Two protons and four neutrons in the 0h11/2 shell with a Gaussian force: bounds on the lowest I = 14, T = 1 level

Two protons and four neutrons occupy one j = 11/2 orbit, a finite basis of 24 states. In MeV,
H = −2 n₀ − 1.07 n₁ − 0.58 n₂ − 0.5 n₃ − 0.31 n₄ − 0.38 n₅ − 0.21 n₆ − 0.38 n₇ − 0.15 n₈ − 0.5 n₉ − 0.1 n₁₀ − 1.11 n₁₁,
where n_J counts the pairs of angular momentum J = 0, …, 11 (isospin 1 for even J, 0 for odd). The pair energies come, scaled and rounded, from an attraction ∝ exp(−r²/μ²) that acts only in even partial waves, with μ = 0.5 in units of the oscillator length. Bound E, the lowest of the 57 levels with total spin I = 14 and isospin T = 1.

Bounds are rounded outwards (lower ones down, upper ones up), and the certificate's collected terms down. Gaps and percentages come from the printed numbers.

⟨H⟩ depends only on the mean n_J ≥ 0, so minimizing it under any conditions that every state obeys bounds E from below. There are 6·5/2 = 15 pairs, so E ≥ 15·(−2) = −30. Written as a sum over pairs, T² fixes Y = n₀ + n₂ + n₄ + n₆ + n₈ + n₁₀ at T(T + 1)/2 + 3·6·4/8 = 10. Likewise I² fixes X = 2 n₁ + 6 n₂ + 12 n₃ + 20 n₄ + 30 n₅ + 42 n₆ + 56 n₇ + 72 n₈ + 90 n₉ + 110 n₁₀ + 132 n₁₁ at I(I + 1) + 6·4·j(j + 1) = 210 + 858 = 1068. These sum rules give −18.51, at n₀ = 346/55, n₁₀ = 204/55 and n₁₁ = 5.

The square of the rank-k multipole operator (k = 2, …, 11) can't be negative. Recoupled into pairs, it is G_k = 6 + 2 Σ R_k(J) n_J ≥ 0, with R_k(J) = −12(−1)^J{11/2 11/2 J; 11/2 11/2 k} (a 6j symbol). The isovector one (k ≥ 1) is G′_k = 18 + 2 (Σ_(J even) − 3 Σ_(J odd)) R_k(J) n_J ≥ 0. The SO(5) quasi-spin Casimir gives n₀ = [(6 − v)(24 − v)/4 + t(t + 1) − 2]/12 at seniority v and reduced isospin t. State counting allows (v, t) = (4, 2), (4, 1), (4, 0) and (6, 1), with n₀ = 7/6, 5/6, 2/3 and 0, so n₀ ≤ 7/6.

Of these 22 inequalities the minimum violates eight. Each step imposes the violated one that raises the bound most. Only the closest runners-up are named, and bounds come from the unrounded minima.
1. Imposing n₀ ≤ 7/6 gives E ≥ −11.37, at n₀ = 7/6, n₂ ≈ 5.42, n₁₀ ≈ 3.41 and n₁₁ = 5. In its place, G₁₁ (which was −6.6) would give −14.80, G₅ (which was −8.3) would give −15.06 and G₇ (which was −7.0) would give −15.22.
2. G′₁ = 18 − (286 n₀ − 834 n₁ + 262 n₂ − 714 n₃ + 206 n₄ − 498 n₅ + 118 n₆ − 186 n₇ − 2 n₈ + 222 n₉ − 154 n₁₀ + 726 n₁₁)/143 is −16.0 there. Imposing G′₁ ≥ 0 gives E ≥ −10.67, at n₀ = 7/6, n₁ ≈ 1.098, n₂ ≈ 4.047, n₁₀ ≈ 4.786 and n₁₁ ≈ 3.902. In its place, G₁₁ (which was −2.9) would give −10.80, G′₃ (which was −3.9) would give −11.04 and G₃ (which was −1.4) would give −11.22.
3. G₃ = 6 − (6006 n₀ + 4998 n₁ + 3198 n₂ + 1006 n₃ − 1058 n₄ − 2450 n₅ − 2730 n₆ − 1722 n₇ + 294 n₈ + 2358 n₉ + 2574 n₁₀ − 2178 n₁₁)/3003 is −3.74 there. Imposing G₃ ≥ 0 gives E ≥ −10.27, at n₀ = 7/6, n₁ ≈ 1.10, n₂ ≈ 2.76, n₆ ≈ 1.97, n₁₀ ≈ 4.10 and n₁₁ ≈ 3.90. In its place, G₅ (which was −0.15) would give −10.65.
4. G₅ = 6 − (14586 n₀ + 8466 n₁ − 102 n₂ − 5950 n₃ − 5695 n₄ − 307 n₅ + 4953 n₆ + 4269 n₇ − 2445 n₈ − 5625 n₉ + 4851 n₁₀ − 1089 n₁₁)/7293 is −1.05 there. Imposing G₅ ≥ 0 gives E ≥ −10.23, at n₀ = 7/6, n₁ ≈ 1.10, n₂ ≈ 2.67, n₆ ≈ 1.48, n₈ ≈ 1.11, n₁₀ ≈ 3.57 and n₁₁ ≈ 3.90.
Now all 22 hold. For a certificate, subtract the conditions with rounded multipliers, collect terms, and give all 15 pairs the lowest coefficient:
H ≥ H − 1.208 (7/6 − n₀) − 0.06661 G′₁ − 0.1162 G₃ − 0.03764 G₅ − 0.8755 (Y − 10) − 0.002766 (X − 1068)
≥ 8.1777 − 1.2266 n₀ − 1.2270 n₁ − 1.2269 n₂ − 0.8576 n₃ − 1.2152 n₄ − 0.7914 n₅ − 1.2268 n₆ − 0.6662 n₇ − 1.2269 n₈ − 0.5834 n₉ − 1.2269 n₁₀ − 1.2269 n₁₁
≥ 8.1777 − 15·1.2270 ≥ −10.23.
Leaving out one group at a time, the linear program falls to −11.64 without seniority, to −10.72 without the G′_k and to −10.67 without the odd-rank G_k, and can spare the even-rank G_k.

Trial states in this sector bound E from above. One of greatest G₂, with n_J ≈ 0.24, 0.28, 1.44, 0.62, 1.88, 0.47, 1.23, 0.40, 1.25, 0.67, 3.97, 2.57, gives E ≤ −6.86. The best I = 14, T = 1 vector in 326 determinants (30 ms), with n_J ≈ 0.76, 0.40, 0.92, 0.34, 1.45, 0.40, 1.41, 0.57, 2.02, 0.79, 3.45, 2.49, gives E ≤ −7.56. The best vector's excess of 2.67 MeV over −10.23 comes from the certificate's terms (multiplier times value in the unrounded state), led by 0.6436·0.793 for n₉ (19%), 0.06661·7.60 for G′₁ (19%), 1.208·0.410 for (7/6 − n₀) (19%), 0.1162·3.21 for G₃ (14%) and 0.5608·0.575 for n₇ (12%).

For O of the form a†a†a† (T1) or a†a†a (T2), the three-body terms of O†O + OO† ≥ 0 cancel, which leaves 61 matrix conditions on the n_J, of size ≤ 12. Step 4 violates 13, above all T2 at rank 5/2 and isospin 1/2. That one implies −62 n₀ − 45 n₁ − 10 n₂ + 47 n₃ + 72 n₄ + 37 n₅ + 2 n₆ − 2 n₇ + 34 n₈ + 33 n₉ − 24 n₁₀ + 28 n₁₁ ≥ 0, where step 4 has −84, and this cut alone gives −10.16. With all 61, a minimum (uncertified) has n_J ≈ 1.17, 0.87, 1.57, 0.20, 1.48, 0.12, 0.99, 0.00, 0.85, 0.41, 3.94, 3.39.
conditions | E ≥ | gap | time
sum rules | −18.51 | 556% | <1 ms
linear program | −10.23 | 136% | 3 ms
+ T1 | −10.23 | 136% | 40 ms
+ T2 | −9.49 | 98% | 0.1 s
Gaps to the upper bound are shares of the 1.97 MeV of binding below −5.59, the mean energy of all T = 1 states. So −9.49 ≤ E ≤ −7.56 MeV, with the lower bound from the T2 row, whose own certificate isn't printed.

For 6 nucleons and I = 14, each isospin has its own value of Y, and so its own two lower bounds and upper bound:
T | levels | linear program | + T1, T2 | E ≤
0 | 33 | −10.80 | −9.80 | −8.38
1 | 57 | −10.23 | −9.49 | −7.56
2 | 19 | −8.08 | −7.59 | −6.17
3 | 2 | −3.65 | −3.50 | −3.31
The best trial state has T = 0, but these figures don't exclude T = 1 as the lowest.